The best order of 7 unequal ions in a linear harmonic trap

7 classical particles move on the x axis: 5 of kind A (charge q = 2, trap energy 1.5x²) and 2 of kind B (charge q = 3, trap energy x²). A pair at distance r adds qq′/r. Find the order in the ground state, and enclose its energy E₀.

Bounds, including the cost of other orders, are rounded outwards (lower ones down, upper ones up), and the closest rival's energy down and its slack up. Percentages come from the printed bounds.

Clusters first. Write each trap energy as kx²/2. The k total 19, so Lagrange's identity bounds the trap energy below by Σ_pairs kk′r²/38, and each pair can be minimized alone.
pair | number | energy | best r | minimum
AA | 10 | (9/38)r² + 4/r | 2.036 | 2.9464
AB | 10 | (3/19)r² + 6/r | 2.668 | 3.3728
BB | 1 | (2/19)r² + 9/r | 3.497 | 3.8609
So E₀ ≥ 67.05. The sum of a triple's three such pair energies has the minimum (certified as below) AAA 9.862 (×10), AAB 10.442 (×20), BAB 11.063 (×5). Each pair lies in 5 triples, and dividing the total by 5 gives E₀ ≥ 72.55. The 35 clusters of 4, divided by 10, give 76.63. The 21 clusters of 5, divided by 10, give 79.88.

In a fixed order each pair energy is convex in x′ − x, so it lies above its tangent at trial positions, a constant force qq′/r². The particles then decouple. With G the net force on one from the others, minimizing kx²/2 − Gx gives E ≥ E_trial − Σ (kx − G)²/(2k) for that whole order. Take BAAAAAB at −3, −1.7, −0.8, 0, 0.8, 1.7, 3. For each later particle, a row gives the distance, the pair energy and the force on that particle.
B₁ | 1.3, 4.615, 3.55 | 2.2, 2.727, 1.24 | 3, 2, 0.667 | 3.8, 1.579, 0.416 | 4.7, 1.277, 0.272 | 6, 1.5, 0.25
A₂ | 0.9, 4.444, 4.938 | 1.7, 2.353, 1.384 | 2.5, 1.6, 0.64 | 3.4, 1.176, 0.346 | 4.7, 1.277, 0.272
A₃ | 0.8, 5, 6.25 | 1.6, 2.5, 1.563 | 2.5, 1.6, 0.64 | 3.8, 1.579, 0.416
A₄ | 0.8, 5, 6.25 | 1.7, 2.353, 1.384 | 3, 2, 0.667
A₅ | 0.9, 4.444, 4.938 | 2.2, 2.727, 1.24
A₆ | 1.3, 4.615, 3.55
particle | G | kx | slack
B₁ | −6.395 | −6 | 0.039
A₂ | −4.03 | −5.1 | 0.19
A₃ | −2.691 | −2.4 | 0.014
A₄ | 0 | 0 | 0
A₅ | 2.691 | 2.4 | 0.014
A₆ | 4.03 | 5.1 | 0.19
B₇ | 6.395 | 6 | 0.039
The rows' pair energies sum to 13.698 + 10.85 + 10.679 + 9.353 + 7.171 + 4.615, and the trap adds 28.590. The minimum for BAAAAAB is therefore in [84.47, 84.96].

trial for BAAAAAB | lower | upper | gap/E₀
equal spacing 1 from −3, matched to the equilibrium | 68 | 88 | 24%
equilibrium rounded to 0.1 | 84.47 | 84.96 | 0.58%
equilibrium rounded to 0.01 | 84.8977 | 84.9036 | 0.0069%
equilibrium rounded to 0.001 | 84.902747 | 84.902789 | 4.9×10⁻⁵%
Measured from the final upper bound, the cluster bounds leave 21%, 15%, 9.7% and 5.9%.

The closest rival, AAAAABB, taken at −2.4, −1.5, −0.7, 0.1, 0.9, 2, 3.4, has the unbalanced forces −0.618, 0.192, 0.742, −0.311, 0.256, −0.348, 0.088, so it can't go below its energy less its slack, 89.097 − 0.221 = 88.876. Certifying all 12 orders (up to reflection) at their equilibria, in interval arithmetic, took 0.02 s.
rank | order | spacings | E, at least
1 | BAAAAAB | 1.36, 0.86, 0.79, 0.79, 0.86, 1.36 | 84.902784
2 | AAAAABB | 0.94, 0.82, 0.78, 0.80, 1.08, 1.41 | 89.07
3 | ABAAAAB | 1.00, 1.01, 0.79, 0.79, 0.85, 1.36 | 89.71
4 | AAAABAB | 0.93, 0.81, 0.78, 0.93, 0.94, 1.34 | 91.67
5 | AABAAAB | 0.92, 0.90, 0.91, 0.79, 0.85, 1.36 | 91.91
6 | AAABAAB | 0.93, 0.80, 0.88, 0.89, 0.84, 1.35 | 92.51
7 | ABAAABA | 0.99, 1.01, 0.79, 0.79, 1.01, 0.99 | 94.59
8 | AABAABA | 0.91, 0.89, 0.91, 0.78, 1.00, 0.99 | 96.87
9 | AAAABBA | 0.93, 0.80, 0.77, 0.92, 1.10, 0.97 | 96.88
10 | AAABABA | 0.92, 0.80, 0.88, 0.89, 1.00, 0.98 | 97.57
11 | AABABAA | 0.91, 0.88, 0.91, 0.91, 0.88, 0.91 | 99.24
12 | AAABBAA | 0.92, 0.79, 0.87, 1.02, 0.88, 0.90 | 100.06
The first equilibrium's energy is at most 84.902785. So 84.902784 ≤ E₀ ≤ 84.902785, and the ground state is BAAAAAB. Any inequivalent order costs at least 4.1 more, about 4.8% of E₀.